H₆⁵⁺ as a regular octahedron: a two-sided bound from Temple's inequality, with the next level bounded by Sturmians

An electron moves around these fixed nuclei, with positions (x, y, z) in bohr:
  1: charge 1 at (1.13, 0, 0)
  2: charge 1 at (0, 1.13, 0)
  3: charge 1 at (−1.13, 0, 0)
  4: charge 1 at (0, −1.13, 0)
  5: charge 1 at (0, 0, 1.13)
  6: charge 1 at (0, 0, −1.13)
E is the ground-state energy. In atomic units, without the constant repulsion between the nuclei, H = −∇²/2 + V, where V is the sum over the nuclei of −(charge)/(distance from the nucleus). Write Δ for ∇².
A variational calculation with many Gaussians gives E ≈ −4.0430 (computed). It guides the search, but the proof does not rely on it. The task is to bound E from both sides, without a basis set. Proved bounds are rounded outwards at each step, and the window comes from the printed bounds.

Let E₁ be the next level among states that are even in x, y and z, as the lowest one is. On these states (H − E)(H − E₁) ≥ 0, as no level lies between. For a trial state with mean ⟨H⟩ < E₁ and variance σ² = ⟨H²⟩ − ⟨H⟩², that gives
  ⟨H⟩ − σ²/(E₁ − ⟨H⟩) ≤ E ≤ ⟨H⟩ (Temple's inequality).
E₁ may be replaced by a proved lower bound that is still above ⟨H⟩, but not by a variational estimate, which is too high. So first bound E₁ from below.

Let T = (k² − ∇²)/2. By the Birman–Schwinger principle, H has as many levels below −k²/2 as −kT⁻¹V has eigenvalues above k. For one nucleus of charge Z, that operator's eigenvalues are Z/n, and its eigenfunctions are the Sturmians of shell n, which are hydrogen-like orbitals that all have the exponent k. Keep the shells n ≤ N on each nucleus, and raise its other eigenvalues to Z/(N + 1). In the inner product ⟨f|T|g⟩, that gives
  −kT⁻¹V ≤ C + F,
where the number C is the sum of Z/(N + 1) over the nuclei, and F is the sum of Z(1/n − 1/(N + 1)) times the projection on each shell that is kept. F has finite rank, so its eigenvalues are those of a small matrix of the Sturmians' overlaps. These are polynomials times exponentials, such as (1 + kR) exp(−kR) for two 1s Sturmians a distance R apart. If C plus F's second largest eigenvalue on these states is at most k, then E₁ ≥ −k²/2. Here are the smallest such k, rounded up, as shells are added:
  N | size of the matrix | C | k | F's two largest eigenvalues | −k²/2, rounded down
  1 | 3 | 3.000 | 3.48 | 0.552, 0.476 | −6.06
  2 | 9 | 2.000 | 2.61 | 1.100, 0.603 | −3.41
  3 | 21 | 1.500 | 2.22 | 1.813, 0.711 | −2.47
At k = 2.22, the condition was verified in interval arithmetic, which proves E₁ ≥ −2.47.

Terms that are alike share a coefficient, and are written as sums:
  Σ is over all the nuclei
  Σ_K is over the pairs (1, 2), (1, 4), (1, 5), (1, 6), (2, 3), (2, 5), (2, 6), (3, 4), (3, 5), (3, 6), (4, 5) and (4, 6), 1.6 apart
  Σ_L is over the pairs (1, 3), (2, 4) and (5, 6), 2.3 apart
  Σ_T is over the triples (1, 2, 5), (1, 2, 6), (1, 4, 5), (1, 4, 6), (2, 3, 5), (2, 3, 6), (3, 4, 5) and (3, 4, 6)
  Σ_U is over the triples (1, 2, 3), (1, 4, 3), (1, 5, 3), (1, 6, 3), (2, 1, 4), (2, 3, 4), (2, 5, 4), (2, 6, 4), (5, 1, 6), (5, 2, 6), (5, 3, 6) and (5, 4, 6)
Inside a sum, a, b and d are the electron's distances from the first, second and third nucleus. So |∇a| = 1 and Δa = 2/a, and c = ∇a·∇b is the cosine of the angle between the directions to the two nuclei. Also r² = x² + y² + z².

Now take ψ = P, with P a combination of Slater-like functions, so that Hψ = VP − ΔP/2. The variance is the mean square of Hψ/ψ − ⟨H⟩, the deviation of the local energy. The tables of regions show where that is large, but do not steer the search. Each round scans a fixed list of functions, with exponents and constants sized from the variational calculation, skipping any that are nearly combinations of those in use. Of the candidates that do not raise ⟨H⟩ too far, it keeps the one that gives the least σ². The others shown are sampled afterwards, favouring a low σ² or ⟨H⟩ but leaving out near-ties with the one kept. These rounds are only computed, and the last state is then treated rigorously.

Using the computed E, draw an exponent at random near 0.9√(−2E), and round it. Start with equal orbitals on all the nuclei, P = Σ(exp(−2.7a)).
Then ⟨H⟩ ≈ −3.32 and σ² ≈ 13. Temple's correction is about 13/0.85 ≈ 15.

Round 1. The variance comes from these regions:
  region | probability | share of σ² | mean deviation there
  within 0.5 of a nucleus | 40% | 87% | 2
  elsewhere | 60% | 13% | −1.6
Some of the candidates have these Laplacians:
  f = Σ_L(exp(−2a − 2b)), Δf = Σ_L((−4/a − 4/b + 8 + 8c) exp(−2a − 2b)).
  f = Σ_L(exp(−1.35a − 1.35b)/(a + b)), Δf = Σ_L((−2.7/(a(a + b)) − 2.7/(b(a + b)) + 3.645(1 + c)/(a + b) − 2/(a(a + b)²) − 2/(b(a + b)²) + 5.4(1 + c)/(a + b)² + 4(1 + c)/(a + b)³) exp(−1.35a − 1.35b)).
  f = Σ_K(exp(−1.35a − 1.35b)/(a + b)), Δf = Σ_K((−2.7/(a(a + b)) − 2.7/(b(a + b)) + 3.645(1 + c)/(a + b) − 2/(a(a + b)²) − 2/(b(a + b)²) + 5.4(1 + c)/(a + b)² + 4(1 + c)/(a + b)³) exp(−1.35a − 1.35b)).
  f = Σ_L((a + b) exp(−1.35a − 1.35b)), Δf = Σ_L((2/a − 2.7(a + b)/a + 2/b − 2.7(a + b)/b − 5.4(1 + c) + 3.645(1 + c)(a + b)) exp(−1.35a − 1.35b)).
With the coefficients that minimize σ² for each of the 59 candidates, the results include:
  function | its coefficient | ⟨H⟩ | σ²
  Σ_L(exp(−2a − 2b)) | 1700 | −3.5943 | 1.75
  Σ_L(exp(−1.35a − 1.35b)/(a + b)) | 340 | −3.8061 | 0.930
  Σ_U((a + b + d) exp(−0.9a − 0.9b − 0.9d)) | 2.1 | −4.0389 | 0.0178
  Σ_T(exp(−0.9a − 0.9b − 0.9d)) | 24 | −4.0311 | 0.0441
  Σ_K(exp(−1.35a − 1.35b)/(a + b)) | −8.7 | −3.8735 | 1.28
  Σ_L((a + b) exp(−1.35a − 1.35b)) | 14 | −4.0412 | 0.0131
Keep Σ_L((a + b) exp(−1.35a − 1.35b)). Rounded, P = Σ(exp(−2.7a)) + 14 Σ_L((a + b) exp(−1.35a − 1.35b)).
Then ⟨H⟩ ≈ −4.0413 and σ² ≈ 0.013. Temple's correction is about 0.013/1.6 ≈ 0.0081.

Round 2. The variance comes from these regions:
  region | probability | share of σ² | mean deviation there
  within 0.5 of a nucleus | 20% | 64% | −0.15
  in between | 80% | 35% | 0.04
  over 2 from every nucleus | under 0.5% | 1% | 0.25
Some of the candidates have these Laplacians:
  f = Σ_K(exp(−0.54a − 2.16b) + exp(−2.16a − 0.54b)), Δf = Σ_K((−1.08/a − 4.32/b + 0.2916(17 + 8c)) exp(−0.54a − 2.16b) + (−4.32/a − 1.08/b + 0.2916(17 + 8c)) exp(−2.16a − 0.54b)).
  f = Σ_K((a² − b²) exp(−4a) + (b² − a²) exp(−4b)), Δf = Σ_K((−24a + 8b²/a + 16a² − 16b² + 16bc) exp(−4a) + (8a²/b − 24b − 16a² + 16ac + 16b²) exp(−4b)).
  f = exp(−4√(3 + r²)), Δf = (16r²/(3 + r²) + 4r²/((3 + r²)√(3 + r²)) − 12/√(3 + r²)) exp(−4√(3 + r²)).
  f = Σ_L((a² − b²) exp(−4a) + (b² − a²) exp(−4b)), Δf = Σ_L((−24a + 8b²/a + 16a² − 16b² + 16bc) exp(−4a) + (8a²/b − 24b − 16a² + 16ac + 16b²) exp(−4b)).
With the coefficients that minimize σ² for each of the 58 candidates, the results include:
  function | its coefficient | ⟨H⟩ | σ²
  Σ_K(exp(−0.54a − 2.16b) + exp(−2.16a − 0.54b)) | −2.5 | −4.04269 | 0.00177
  Σ_K((a² − b²) exp(−4a) + (b² − a²) exp(−4b)) | 0.031 | −4.04194 | 0.00345
  exp(−4√(3 + r²)) | −220 | −4.04078 | 0.0125
  Σ_L((a² − b²) exp(−4a) + (b² − a²) exp(−4b)) | 0.062 | −4.04194 | 0.00345
Keep Σ_K(exp(−0.54a − 2.16b) + exp(−2.16a − 0.54b)). Rounded, P = Σ(exp(−2.7a)) − 27 Σ_L((a + b) exp(−1.35a − 1.35b)) − 2.5 Σ_K(exp(−0.54a − 2.16b) + exp(−2.16a − 0.54b)).
Then ⟨H⟩ ≈ −4.0427 and σ² ≈ 0.0018. Temple's correction is about 0.0018/1.6 ≈ 0.0011.
One more round finds a smaller σ², but it is below the search's preset floor on σ², so that state is not kept, and the search stops.

For the last state kept, integration with interval arithmetic on boxes, with separate bounds at the nuclei and far away, gives −4.04279 ≤ ⟨H⟩ ≤ −4.04259 and σ² ≤ 0.00179. Temple's correction is at most 0.00179/1.57 ≤ 0.00115, which proves −4.04394 ≤ E ≤ −4.04259, a window of 0.0014.